Temple and Schur bounds for Mn₅ as a 5-site fragment of the triangular lattice

Site 1 is Mn³⁺ (s = 2); sites 2, 5 are Mn⁴⁺ (s = 3/2); sites 3, 4 are Mn²⁺ (s = 5/2). H = Σ J Sᵢ·Sⱼ over 6 bonds (model values, cm⁻¹):
J = 20 on 1–2
J = 8 on 2–3, 2–4, 3–5, 4–5
J = 1 on 3–4
Bound E(S), the lowest energy of total spin S, and find the ground state's spin.

Bounds are rounded outwards (lower ones down, upper ones up), and the squared elements w and the terms of Schur's sum are rounded up. Errors and differences come from the printed numbers.

With S(…) summing spins, H is H₀ = S₃·S₄ + 8 S(3,4)·S₅ + 8 S(1,3,4,5)·S₂ plus V = 12 S₁·S₂ − 8 S₂·S₅. If S(3,4), S(3,4,5) and S(1,3,4,5) have spins a, b and c, H₀ has Kambe's levels ε = −3.5 a(a+1) + 4 b(b+1) − 4 c(c+1) + 4 S(S+1) − 38.75. Piece by piece,
  12 S₁·S₂ ≥ −12×(3/2)×(2 + 1) = −54
  −8 S₂·S₅ ≥ −8×(3/2)×(3/2) = −18
So V ≥ −54 − 18 = −72.

By Weyl, a sector's nth level is at least its nth ε − 72; ρ is this bound for n = 2. Its first Kambe state has ⟨H⟩ = η ≥ E, where each bond of V adds J × projection factors × the dot product of the groups it joins. V's squared elements w to other states follow from 6j symbols, and only nonzero ones are listed. Temple gives E ≥ η − Σw/(ρ − η) if η < ρ. The Schur complement gives E ≥ L if L < ρ and Σ w/(ε − 72 − L) ≤ η − L.

S = 4, 58 multiplets: (a, b, c) = (5, 7/2, 11/2) at ε = −143.75, (4, 7/2, 11/2) at −108.75, (5, 9/2, 11/2) at −107.75, (5, 7/2, 9/2) at −99.75, …
  η = −143.75 + 12×(4/11)×(−39/4) − 8×(−7/33)×(−39/4) = −8925/44, between −202.841 and −202.84, and ρ = −180.75.
  To (5, 9/2, 11/2) at −107.75: w = 8²×208/605 < 22.01
  To (5, 7/2, 9/2) at −99.75: w = (3×12 − 8)²×112/605 < 145.2
  To (5, 9/2, 9/2) at −63.75: w = 8²×16/3025 < 0.3386
  Temple: E ≥ −202.841 − 167.5486/22.09 ≥ −210.43.
  Schur: L = −207.68 works, as 22.01/27.93 + 145.2/35.93 + 0.3386/71.93 ≤ 0.789 + 4.042 + 0.005 = 4.836 ≤ 4.839.

S = 3, 62 multiplets: (a, b, c) = (5, 7/2, 9/2) at ε = −131.75, (4, 5/2, 9/2) at −124.75, (3, 5/2, 9/2) at −96.75, (4, 7/2, 9/2) at −96.75, …
  η = −131.75 + 12×(10/33)×(−33/4) − 8×(−23/99)×(−33/4) = −2125/12, between −177.084 and −177.083, and ρ = −196.75.
  To (5, 7/2, 7/2) at −95.75: w = (3×12 − 8)²×11/36 < 239.6
  To (5, 9/2, 9/2) at −95.75: w = 8²×28/45 < 39.83
  To (5, 9/2, 7/2) at −59.75: w = 8²×1/90 < 0.7112
  Temple fails, as η ≥ ρ.
  Schur: L = −196.76 works, as 239.6/29.01 + 39.83/29.01 + 0.7112/65.01 ≤ 8.26 + 1.373 + 0.011 = 9.644 ≤ 19.676. Only L < ρ stops L from rising, although V doesn't couple the first state to the second.

S = 5, 47 multiplets: (a, b, c) = (5, 9/2, 13/2) at ε = −119.75, (5, 7/2, 11/2) at −103.75, (4, 9/2, 13/2) at −84.75, (5, 11/2, 13/2) at −75.75, …
  η = −119.75 + 12×(4/13)×(−45/4) − 8×(−3/143)×(−45/4), between −163.177 and −163.176, and ρ = −175.75.
  To (5, 7/2, 11/2) at −103.75: w = 8²×28/13 < 137.9
  To (5, 11/2, 13/2) at −75.75: w = 8²×405/1573 < 16.48
  To (5, 9/2, 11/2) at −67.75: w = (33×12 − 8)²×35/20449 < 257.7
  To (5, 11/2, 11/2) at −23.75: w = 8²×9/3146 < 0.1831
  Temple fails, as η ≥ ρ.
  Schur: L = −184.73 works, as 137.9/8.98 + 16.48/36.98 + 257.7/44.98 + 0.1831/88.98 ≤ 15.357 + 0.446 + 5.73 + 0.003 = 21.536 ≤ 21.553.

S = 2, 56 multiplets: (a, b, c) = (5, 7/2, 7/2) at ε = −119.75, (4, 5/2, 7/2) at −112.75, (3, 3/2, 7/2) at −104.75, (5, 7/2, 5/2) at −91.75, …
  η = −119.75 + 12×(4/21)×(−27/4) − 8×(−17/63)×(−27/4) = −149.75, and ρ = −184.75.
  To (5, 7/2, 5/2) at −91.75: w = (3×12 − 8)²×50/147 < 266.7
  To (5, 9/2, 7/2) at −83.75: w = 8²×198/245 < 51.73
  To (5, 9/2, 5/2) at −55.75: w = 8²×8/735 < 0.6966
  Temple fails, as η ≥ ρ.
  Schur: L = −184.76 works, as 266.7/21.01 + 51.73/29.01 + 0.6966/57.01 ≤ 12.694 + 1.784 + 0.013 = 14.491 ≤ 35.01. Only L < ρ stops L from rising, although V doesn't couple the first state to the second.

Diagonalization certifies −205.3298 ≤ E(4) ≤ −205.3297. Errors from that upper end, relative to η − E ≈ −202.84 + 205.3297 = 2.4897, with Schur and Ritz keeping the lowest Kambe states exactly:
  Weyl: ≥ −215.75 (419%)
  Temple: ≥ −210.43 (205%)
  1 to 2 states: ≥ −207.68 (94%), ≤ −202.84 (100%)
  3 states: ≥ −207.97 (106%), ≤ −203.17 (87%)
  5 to 9 states: ≥ −205.44 (4.4%), ≤ −205.21 (4.8%)
  16 states: ≥ −205.3317 (0.080%), ≤ −205.3269 (0.11%)
Schur's bound holds at every size, but need not rise with it.
Second-order perturbation theory, −202.84 − 22.01/36 − 145.2/44 − 0.3386/80 ≈ −206.76, is too low by 57% of η − E.

For other spins Weyl gives E(1) ≥ −179.75 from (5, 7/2, 5/2), E(0) ≥ −167.75 from (5, 7/2, 3/2), E(6) ≥ −159.75 from (5, 11/2, 15/2), and no less for the rest. So S = 4 is lowest, by between −196.76 + 205.3297 = 8.5697 and −177.083 + 205.3298 = 28.2468 cm⁻¹.